Exactly solvable pieces for the SU(4) Heisenberg model on the J₁–J₂ kagome lattice, J = (1, 1/2)

SU(4) spins, each with four colours, sit on the infinite J₁–J₂ kagome lattice. Its 2D cell has three sites (A1 to A3), and A2(1,−1) is A2 shifted by (1,−1) cells. Each cell's twelve bonds form two symmetry classes:
class 1, J₁ = 1: A1–A2, A1–A2(1,−1), A1–A3, A1–A3(0,−1), A2–A3, A2–A3(−1,0) (first neighbours, making a connected net)
class 2, J₂ = 1/2: A1–A2(1,0), A1–A2(0,−1), A1–A3(−1,0), A1–A3(1,−1), A2–A3(0,−1), A2–A3(−1,1) (second neighbours, making separate nets)
H = Σ J Pᵢⱼ counts each bond once, and Pᵢⱼ swaps two sites' colours. Bound the ground-state energy per site, e.

Decimal bounds are rounded outwards (lower ones down, upper ones up). Gaps and percentages come from the printed numbers.

Let pₖ be the mean of ⟨P⟩ over class k. The classes have 2 and 2 bonds per site, so e = 2p₁ + p₂. An operator inequality on a small piece, averaged over its symmetry copies, constrains p₁ and p₂ in any state. Minimizing e under such constraints gives a lower bound. A piece's sites are numbered as listed. The sum C of all swaps within a set equals Σ (column − row) over the boxes of its Young diagram, which has at most four rows, and subsets' diagrams combine by the Littlewood–Richardson rule. Diagrams are given by row lengths, in the order of the C terms.

Single bonds allow −1 ≤ p₁, p₂ ≤ 1, so e ≥ −3, with the optimum p = (−1, −1).

Stars.
(a) On the four-arm star {A1, A2, A3, A3(0,−1), A2(1,−1)}, P₁₂+P₁₃+P₁₄+P₁₅ = C(1…5) − C(2…5) has minimum −3, at [2,1³] [2,1,1] (C = −5, −2), and next −2, for example at [2,2,1] [2,2] (C = −2, 0). Its four bonds of class 1 give 4p₁ ≥ −3, which the last optimum's −4 violates.
(b) On the eight-arm star {A1, A2, A3, A2(1,0), A2(0,−1), A3(−1,0), A3(0,−1), A2(1,−1), A3(1,−1)}, P₁₂+P₁₃+P₁₄+P₁₅+P₁₆+P₁₇+P₁₈+P₁₉ = C(1…9) − C(2…9) has minimum −3, at [3,3,2,1] [3,3,2] (C = −3, 0), [4,2,2,1] [4,2,2] (C = −1, 2), [4,3,1,1] [4,3,1] (C = 1, 4) and others, and next −2. Its bonds 1–2, 1–3, 1–7, 1–8 (class 1) and 1–4, 1–5, 1–6, 1–9 (class 2) give 4p₁ + 4p₂ ≥ −3, which the last optimum's −8 violates.
By (a) and (b), e = (1/4)(4p₁) + (1/4)(4p₁ + 4p₂) ≥ −3/4 − 3/4 = −3/2, now at p = (−3/4, 0).

Simplices gain nothing, as p = (−3/4, 0) still satisfies all 3 inequalities kept for these pieces, which aren't listed here.

Complete multipartite pieces.
(c) On the square pyramid {A3, A1, A1(0,1), A2, A2(1,0)}, P₁₂+P₁₃+P₁₄+P₁₅+P₂₄+P₂₅+P₃₄+P₃₅ = C(1…5) − C(4,5) − C(2,3) has minimum −5, at [2,1³] [2] [1,1] (C = −5, 1, −1), up to swapping like groups of sites, and next −4, at [2,2,1] [2] [2] (C = −2, 1, 1). Its bonds 1–2, 1–3, 1–4, 1–5, 2–4, 3–5 (class 1) and 2–5, 3–4 (class 2) give 6p₁ + 2p₂ ≥ −5, which the last optimum's −9/2 satisfies.
They gain nothing, as p = (−3/4, 0) still satisfies all 3 inequalities kept for these pieces. The others are 4p₁ + 2p₂ ≥ −4, from equal weights on the complete bipartite graph of 2 + 3 sites {A1, A2, A3, A3(−1,0), A3(0,−1)}; and 4p₁ + 4p₂ ≥ −4, from equal weights on the complete bipartite graph of 2 + 4 sites {A1, A1(1,0), A3, A2(1,0), A2(1,−1), A3(1,−1)}.

Pieces with weighted inner bonds gain nothing, as p = (−3/4, 0) still satisfies all 43 inequalities kept for these pieces, which aren't listed here.

Trial states give upper bounds.
A group of n sites, antisymmetrized in n colours, has P = −1 inside. Between groups of n and m sites with s colours in common, ⟨P⟩ = s/(nm).
Colour {A1, A3(0,−1), A2(1,−1)} with 1,2,3, {A2, A3(−1,0), A1(−1,1)} with 1,2,4 and {A3, A1(0,1), A2(1,0)} with 2,3,4, and repeat by (1,1) and (1,−2). Then p₁ = (9 × (−1) + 9 × 2/9)/18 = −7/18 and p₂ = 2/9, so e ≤ −5/9 < −0.5555.
Colour {A1, A2, A3, A2(1,0)} with 1,2,3,4, {A1(0,1), A2(0,1), A3(0,1), A1(−1,2)} with 1,2,3,4 and {A3(1,0), A1(1,1), A2(1,1), A3(1,1)} with 1,2,3,4, and repeat by (2,0) and (0,2). Then p₁ = (12 × (−1) + 12 × 1/4)/24 = −3/8 and p₂ = (3 × (−1) + 21 × 1/4)/24 = 3/32, so e ≤ −21/32 = −0.65625.
Random colours have e = 3/4, and the second state gains 45/32 on that.

Each row keeps the pieces above it, except in the last column. Gaps run from the exact fractions above to the −21/32 of the second state, relative to that gain.
pieces added | inequalities kept for these pieces (the strongest for each left side) | e ≥ | gap | e ≥ from these and single bonds
single bonds | 4 | −3.0000 | 167% | −3.0000
stars | 7 | −1.5000 | 60% | −1.5000
simplices | 3 | −1.5000 | 60% | −3.0000
complete multipartite pieces | 3 | −1.5000 | 60% | −1.7500
pieces with weighted inner bonds | 43 | −1.5000 | 60% | −1.7500
The last column also rests on:
  8p₁ + 4p₂ ≥ −7, from weights 2 (2–4, 2–5, 3–4, 3–5) and 1 (1–2, 1–3, 1–4, 1–5) on the square pyramid {A1, A2, A2(1,−1), A3, A3(0,−1)}
  for complete multipartite pieces, e = (1/4)(6p₁ + 2p₂) + (1/8)(4p₁ + 4p₂) ≥ −5/4 − 1/2 = −7/4
  for pieces with weighted inner bonds, e = (1/4)(8p₁ + 4p₂) ≥ −7/4
Of the inequalities kept in all rows together, 50 aren't printed above, as no bound in the table needs them.

So −1.5000 ≤ e ≤ −0.6562. The second state leaves slack 3/2 in (a) and 15/8 in (b). Multiplied by 1/4 and 1/4, that is 44% and 56% of the gap of 27/32. With e ≤ −21/32, single bonds and the lettered inequalities force −0.750 ≤ p₁ ≤ 0.094; −0.844 ≤ p₂ ≤ 0.844.

Varying J₂ alone also uses:
  4p₂ ≥ −3, from equal weights on the four-arm star {A1, A2(1,0), A2(0,−1), A3(−1,0), A3(1,−1)}
The bound is then a broken line:
J₂ | optimal p | e ≥
0 to 1 | (−3/4, 0) | −3/2
1 to 2 | (0, −3/4) | −(3/2)J₂